Borromean windows of AAABB and its parts, in Yukawa wells

Particles move in the three-dimensional continuum at zero total momentum, with H = Σkᵢpᵢ² + gΣxᵢⱼ v(rᵢⱼ), p = −i∇ and v(r) = −exp(−r)/r. Here k = ħ²/2m is 1/2 for A and 1 for B, and x is 0.53 for AA, 1 for AB and 0.67 for BB. Like particles are bosons. For AAA, AAB, ABB, AAAB, AABB and AAABB, numbered as written, bound the critical g above which H has negative spectrum. Which can be bound while none of their parts is?

Bounds are rounded outwards (lower ones down, upper ones up), which can only narrow a proved window. The table's ratios come from the printed bounds, and are also rounded outwards.

Counting nodes at zero energy shows that p² + gv first binds at g₀ ∈ [1.6798, 1.6799]. So a pair binds at g₀(kᵢ + kⱼ)/x, which is in [3.169, 3.170] for AA, [2.519, 2.520] for AB and [5.014, 5.015] for BB.
If the kinetic energy T is at least Σaᵢⱼpᵢⱼ², with each pᵢⱼ conjugate to rᵢⱼ, then H ≥ 0 for g ≤ g₀ min(a/x). The naive shares (kᵢ + kⱼ)/(number of bodies − 1) drop each pair's overall motion, and Hall and Post's (kᵢ + kⱼ)(mᵢ + mⱼ)/Σm do not. Better still, take a simplex with squared edges Dᵢⱼ, put (Dⱼₗ − Dᵢₗ)/2Dᵢⱼ of each spectator's pₗ into pᵢⱼ, match T whenever pᵢ = −pⱼ and the rest vanish, and tune D until a is nearly proportional to x. Shares and their equations are exact rationals, used unrounded, and decimals of a/x are rounded down. In the other direction, a trial state has negative energy above g = ⟨T⟩/⟨−Σxv⟩.

AAA. For AA, the naive a/x = 0.9433 gives 1.584, and Hall and Post's 1.257 gives 2.111. A Gaussian with ⟨r²⟩ ≈ 4.05 has ⟨T⟩ ≤ 1.112 and ⟨Σxv⟩ ≤ −0.3261, so its energy is negative from g = 3.410.

AAB. For AA and AB, the naive a/x = (0.9433, 3/4) gives 1.259, and Hall and Post's (1.509, 9/10) gives 1.511. Edges D₁₂ = 11 and D₁₃ = 12 give p₁₂ = (p₁ − p₂)/2 and p₁₃ = (p₁ − p₃)/2 + (1/24)p₂. Matching needs
a₁₂ + (121/288) a₁₃ = 1
(1/4) a₁₂ + (745/576) a₁₃ = 3/2
so T = (764/1369) p₁₂² + (1440/1369) (p₁₃² + p₂₃²). Now a/x ≥ (1.052, 1.051), and nothing binds up to 1.765. A Gaussian with ⟨r²⟩ ≈ (3.80, 4.12) has ⟨T⟩ ≤ 1.479 and ⟨Σxv⟩ ≤ −0.5186, so its energy is negative from g = 2.852.

ABB. For AB and BB, the naive a/x = (3/4, 1.492) gives 1.259, and Hall and Post's (9/8, 1.492) gives 1.889. Edges D₁₂ = 29 and D₂₃ = 41 give p₁₂ = (p₁ − p₂)/2 + (6/29)p₃ and p₂₃ = (p₂ − p₃)/2. Matching needs
1.0859 a₁₂ + (1/4) a₂₃ ≈ 1.5
0.9994 a₁₂ + a₂₃ ≈ 2
so T ≈ 1.196 (p₁₂² + p₁₃²) + 0.8046 p₂₃². Now a/x ≥ (1.196, 1.200), and nothing binds up to 2.009. A Gaussian with ⟨r²⟩ ≈ (3.79, 5.32) has ⟨T⟩ ≤ 1.761 and ⟨Σxv⟩ ≤ −0.5419, so its energy is negative from g = 3.250.

AAAB. For AA and AB, the naive a/x = (0.6289, 1/2) gives 0.839, and Hall and Post's (1.078, 9/14) gives 1.079. Edges D₁₂ = 13 and D₁₄ = 14 give p₁₂ = (p₁ − p₂)/2 and p₁₄ = (p₁ − p₄)/2 + (1/28)(p₂ + p₃). Matching needs
(3/2) a₁₂ + (169/392) a₁₄ = 1
(1/2) a₁₂ + (617/392) a₁₄ = 3/2
so T = (727/1682) (p₁₂² + p₁₃² + p₂₃²) + (686/841) (p₁₄² + p₂₄² + p₃₄²). Now a/x ≥ (0.8155, 0.8156), and nothing binds up to 1.369. A Gaussian with ⟨r²⟩ ≈ (3.87, 4.15) has ⟨T⟩ ≤ 2.081 and ⟨Σxv⟩ ≤ −0.9408, so its energy is negative from g = 2.212.

AABB. For AA, AB and BB, the naive a/x = (0.6289, 1/2, 0.9950) gives 0.839, and Hall and Post's (1.257, 3/4, 0.9950) gives 1.259. Edges D₁₂ = 29, D₁₃ = 36 and D₃₄ = 47 give p₁₂ = (p₁ − p₂)/2, p₁₃ = (p₁ − p₃)/2 + (7/72)p₂ + (11/72)p₄ and p₃₄ = (p₃ − p₄)/2. Matching needs
a₁₂ + 0.6489 a₁₃ ≈ 1
(1/4) a₁₂ + 1.4803 a₁₃ + (1/4) a₃₄ ≈ 1.5
1.7045 a₁₃ + a₃₄ ≈ 2
so T ≈ 0.4544 p₁₂² + 0.8408 (p₁₃² + p₁₄² + p₂₃² + p₂₄²) + 0.5668 p₃₄². Now a/x ≥ (0.8572, 0.8408, 0.8460), and nothing binds up to 1.412. A Gaussian with ⟨r²⟩ ≈ (3.32, 4.04, 5.23) has ⟨T⟩ ≤ 2.426 and ⟨Σxv⟩ ≤ −1.059, so its energy is negative from g = 2.291.

AAABB. For AA, AB and BB, the naive a/x = (0.4716, 3/8, 0.7462) gives 0.629, and Hall and Post's (0.9433, 9/16, 0.7462) gives 0.944. Edges D₁₂ = 58, D₁₄ = 69 and D₄₅ = 86 give p₁₂ = (p₁ − p₂)/2, p₁₄ = (p₁ − p₄)/2 + (11/138)(p₂ + p₃) + (17/138)p₅ and p₄₅ = (p₄ − p₅)/2. Matching needs
(3/2) a₁₂ + 0.7066 a₁₄ ≈ 1
(1/2) a₁₂ + 1.8179 a₁₄ + (1/4) a₄₅ ≈ 1.5
2.3302 a₁₄ + a₄₅ ≈ 2
so T ≈ 0.3526 (p₁₂² + p₁₃² + p₂₃²) + 0.6668 (p₁₄² + p₁₅² + p₂₄² + p₂₅² + p₃₄² + p₃₅²) + 0.4463 p₄₅². Now a/x ≥ (0.6652, 0.6667, 0.6660), and nothing binds up to 1.117. A Gaussian with ⟨r²⟩ ≈ (3.51, 4.14, 5.12) has ⟨T⟩ ≤ 3.049 and ⟨Σxv⟩ ≤ −1.686, so its energy is negative from g = 1.809.

Sums of correlated Gaussians (their number and time in brackets) give upper bounds. The last column is the critical g relative to the g at which one of the cluster's pairs first binds, so it is at most 1.
cluster | critical g ≥ | ≤, small basis | ≤, large basis | ratio
AAA | 2.111 | 2.577 (8, 0.3 s) | 2.566 (32, 3.4 s) | [0.665, 0.810]
AAB | 1.765 | 2.174 (8, 0.1 s) | 2.143 (32, 1.4 s) | [0.700, 0.851]
ABB | 2.009 | 2.411 (8, 0.1 s) | 2.371 (32, 0.9 s) | [0.797, 0.942]
AAAB | 1.369 | 1.819 (6, 0.3 s) | 1.790 (28, 5.6 s) | [0.543, 0.711]
AABB | 1.412 | 1.856 (10, 0.5 s) | 1.838 (48, 11 s) | [0.560, 0.730]
AAABB | 1.117 | 1.540 (6, 0.9 s) | 1.518 (28, 21 s) | [0.443, 0.603]
AAA is bound with no bound part for 2.566 < g ≤ 3.169. AAB is bound with no bound part for 2.143 < g ≤ 2.519. ABB is bound with no bound part for 2.371 < g ≤ 2.519. AAAB has negative spectrum before any pair does, but AAB is only excluded up to 1.765, so which of them binds first is undecided. AABB has negative spectrum before any pair does, but AAB is only excluded up to 1.765, so which of them binds first is undecided. AAABB has negative spectrum before any pair does, but AAAB is only excluded up to 1.369, so which of them binds first is undecided.